Bottom of the lowest band, from local energies, in a tetragonal lattice with space group P4̄

A particle in the infinite continuum has H = −∇² + V, where

V = 0.2 C₁ + 0.05 C₂ − 0.05 C₃ − 0.1 C₄
C₁ = cos z
C₂ = cos x + cos y
C₃ = cos x sin z − cos y sin z
C₄ = sin x sin y sin z

The coordinates are the phases bᵢ·r of the cell's reciprocal basis, so ∇² = ∂x² + ∂y² + 0.25∂z², with energies in units of ħ²b₁²/2m. Reciprocal vectors G = (h, j, l) have integer entries, and |G|² = h² + j² + 0.25l². Bound the least energy E₀, which is measured from V's mean.

Bounds are rounded outwards (lower ones down, upper ones up). Percentages come from the printed numbers.

Term by term V ≥ −(0.2×1 + 0.05×2 + 0.05×2 + 0.1×1) = −0.5, and subdividing the cell proves V ≥ v = −0.301. To improve on E₀ ≥ −0.301, write H = (∇ + ∇S)†·(∇ + ∇S) + ε, with S real and periodic. Here ε = V + ∇²S − |∇S|² is the local energy of exp(−S). The first term is nonnegative and annihilates exp(−S), so min ε ≤ E₀ ≤ max ε (Barta).

Build S from C₁, C₂, C₃ and C₄. Each symmetrized wave C below has −∇²C = tC, so its coefficient in ∇Cᵢ·∇Cⱼ is that in CᵢCⱼ times (tᵢ + tⱼ − t)/2.

wave | t | size at most
C₁ | 0.25 | 1
C₂ | 1 | 2
C₃ | 1.25 | 2
C₄ | 2.25 | 1
C₅ = cos 2z | 1 | 1
C₆ = cos x cos z + cos y cos z | 1.25 | 2
C₇ = cos x cos y | 2 | 1
C₈ = cos x sin 2z − cos y sin 2z | 2 | 2
C₉ = cos x cos y cos 2z | 3 | 1
C₁₀ = sin x sin y sin 2z | 3 | 1
C₁₁ = cos 2x + cos 2y | 4 | 2
C₁₂ = cos 2x sin z − cos 2y sin z | 4.25 | 2
C₁₃ = cos(2x + y) + cos(x − 2y) | 5 | 2
C₁₄ = cos 2x cos 2z + cos 2y cos 2z | 5 | 2
C₁₅ = cos(2x − y) + cos(x + 2y) | 5 | 2
C₁₆ = cos(2x + y) sin z − cos(x − 2y) sin z | 5.25 | 2
C₁₇ = cos(2x − y) sin z − cos(x + 2y) sin z | 5.25 | 2
C₁₈ = cos(2x + y) cos 2z + cos(x − 2y) cos 2z | 6 | 2
C₁₉ = cos(2x − y) cos 2z + cos(x + 2y) cos 2z | 6 | 2
C₂₀ = cos 2x cos 2y | 8 | 1
C₂₁ = cos 2x cos 2y cos 2z | 9 | 1

C₁² = 1/2 + (1/2) C₅, so |∇C₁|² = 1/8 − (1/8) C₅
C₁C₂ = C₆, so ∇C₁·∇C₂ = 0
C₁C₃ = (1/2) C₈, so ∇C₁·∇C₃ = −(1/8) C₈
C₁C₄ = (1/2) C₁₀, so ∇C₁·∇C₄ = −(1/8) C₁₀
C₂² = 1 + 2 C₇ + (1/2) C₁₁, so |∇C₂|² = 1 − (1/2) C₁₁
C₂C₃ = (1/2) C₁₂, so ∇C₂·∇C₃ = −(1/2) C₁₂
C₂C₄ = −(1/4) C₁₆ + (1/4) C₁₇, so ∇C₂·∇C₄ = (1/4) C₁₆ − (1/4) C₁₇
C₃² = 1/2 − (1/2) C₅ − C₇ + C₉ + (1/4) C₁₁ − (1/4) C₁₄, so |∇C₃|² = 5/8 − (3/8) C₅ − (1/4) C₇ − (1/4) C₉ − (3/16) C₁₁ + (5/16) C₁₄
C₃C₄ = −(1/8) C₁₃ + (1/8) C₁₅ + (1/8) C₁₈ − (1/8) C₁₉, so ∇C₃·∇C₄ = (3/32) C₁₃ − (3/32) C₁₅ − (5/32) C₁₈ + (5/32) C₁₉
C₄² = 1/8 − (1/8) C₅ − (1/8) C₁₁ + (1/8) C₁₄ + (1/8) C₂₀ − (1/8) C₂₁, so |∇C₄|² = 9/32 − (7/32) C₅ − (1/32) C₁₁ − (1/32) C₁₄ − (7/32) C₂₀ + (9/32) C₂₁

For S = s₁C₁ + s₂C₂ + s₃C₃ + s₄C₄, ε has mean −0.125 s₁² − s₂² − 0.625 s₃² − 0.28125 s₄², and its terms include C₁ times 0.2 − 0.25 s₁, C₂ times 0.05 − s₂, C₃ times −0.05 − 1.25 s₃ and C₄ times −0.1 − 2.25 s₄.

The coefficients 0.8, 0.05, −0.04 and −2/45 would make ∇²S cancel V. Tuned for a term-by-term estimate, S = 0.44 C₁ + 0.05 C₂ − 0.04 C₃ − 0.044 C₄ gives
ε = −0.0282445 + 0.09 C₁ − 0.001 C₄ + 0.0252235 C₅ + 0.0004 C₇ − 0.0044 C₈ + 0.0004 C₉ − 0.00484 C₁₀ + 0.0016105 C₁₁ − 0.002 C₁₂ − 0.00033 C₁₃ − 0.0004395 C₁₄ + 0.00033 C₁₅ + 0.0011 C₁₆ − 0.0011 C₁₇ + 0.00055 C₁₈ − 0.00055 C₁₉ + 0.0004235 C₂₀ − 0.0005445 C₂₁.
The waves add up to at most 0.14766 in size, so E₀ ≥ −0.1760.

Tuned for the true minimum, S = 0.48 C₁ + 0.049 C₂ − 0.035 C₃ − 0.041 C₄ gives
ε = −0.03243940625 + 0.08 C₁ + 0.001 C₂ − 0.00625 C₃ − 0.00775 C₄ + 0.02962709375 C₅ + 0.00030625 C₇ − 0.0042 C₈ + 0.00030625 C₉ − 0.00492 C₁₀ + 0.00148271875 C₁₁ − 0.001715 C₁₂ − 0.0002690625 C₁₃ − 0.00033028125 C₁₄ + 0.0002690625 C₁₅ + 0.0010045 C₁₆ − 0.0010045 C₁₇ + 0.0004484375 C₁₈ − 0.0004484375 C₁₉ + 0.00036771875 C₂₀ − 0.00047278125 C₂₁.
Subdivision proves −0.0938 ≤ ε ≤ 0.083 everywhere.

Since min ε is concave in S, it can be maximized numerically, and then proved by subdivision. The listed waves join S in order of their terms' sizes in the last ε above. The shortfall is measured from the upper end of −0.069141 ≤ E₀ ≤ −0.069140, which Ritz's method and a Schur complement give in 467 fully symmetric functions (the ground state is positive, so it has that symmetry).

waves in S | rounded coefficients of C₁, C₂, C₃, C₄ | E₀ ≥ | relative shortfall | time
C₁, C₂, C₃ and C₄ | 0.49, 0.049, −0.035, −0.041 | −0.0935 | 35% | 0.2 s
+ C₅, C₈ | 0.63, 0.049, −0.038, −0.043 | −0.0801 | 16% | 0.3 s
+ C₁₀, C₁₁, C₁₂ | 0.62, 0.049, −0.038, −0.044 | −0.0771 | 12% | 0.4 s
+ C₁₄, C₁₆, C₁₇, C₁₈, C₁₉ | 0.62, 0.050, −0.038, −0.044 | −0.0760 | 9.9% | 1.0 s
+ C₆, C₇, C₉, C₁₃, C₁₅, C₂₀, C₂₁ | 0.63, 0.050, −0.039, −0.044 | −0.0751 | 8.6% | 0.6 s
+ 21 more from the previous row's ε | 0.70, 0.050, −0.040, −0.045 | −0.06999 | 1.2% | 1.5 s

The dual of the first row minimizes the energy over densities subject only to the uncertainty relation ⟨−∇²⟩ ≥ (1/64) ⟨C₁⟩²/⟨1/8 − (1/8) C₅⟩ and those for other mixtures of C₁, C₂, C₃ and C₄. These means are uncertified:

mean of | relaxed density | ground state
C₁ | −0.61 | −0.55
C₂ | −0.21 | −0.10
C₃ | 0.063 | 0.032
C₄ | 0.030 | 0.009
−∇² | 0.045 | 0.049

Second-order perturbation theory gives −0.2²×(1/2)/0.25 − 0.05²×1/1 − 0.05²×(1/2)/1.25 − 0.1²×(1/8)/2.25 ≈ −0.08406, which is provably too low, by about 22% of |E₀|.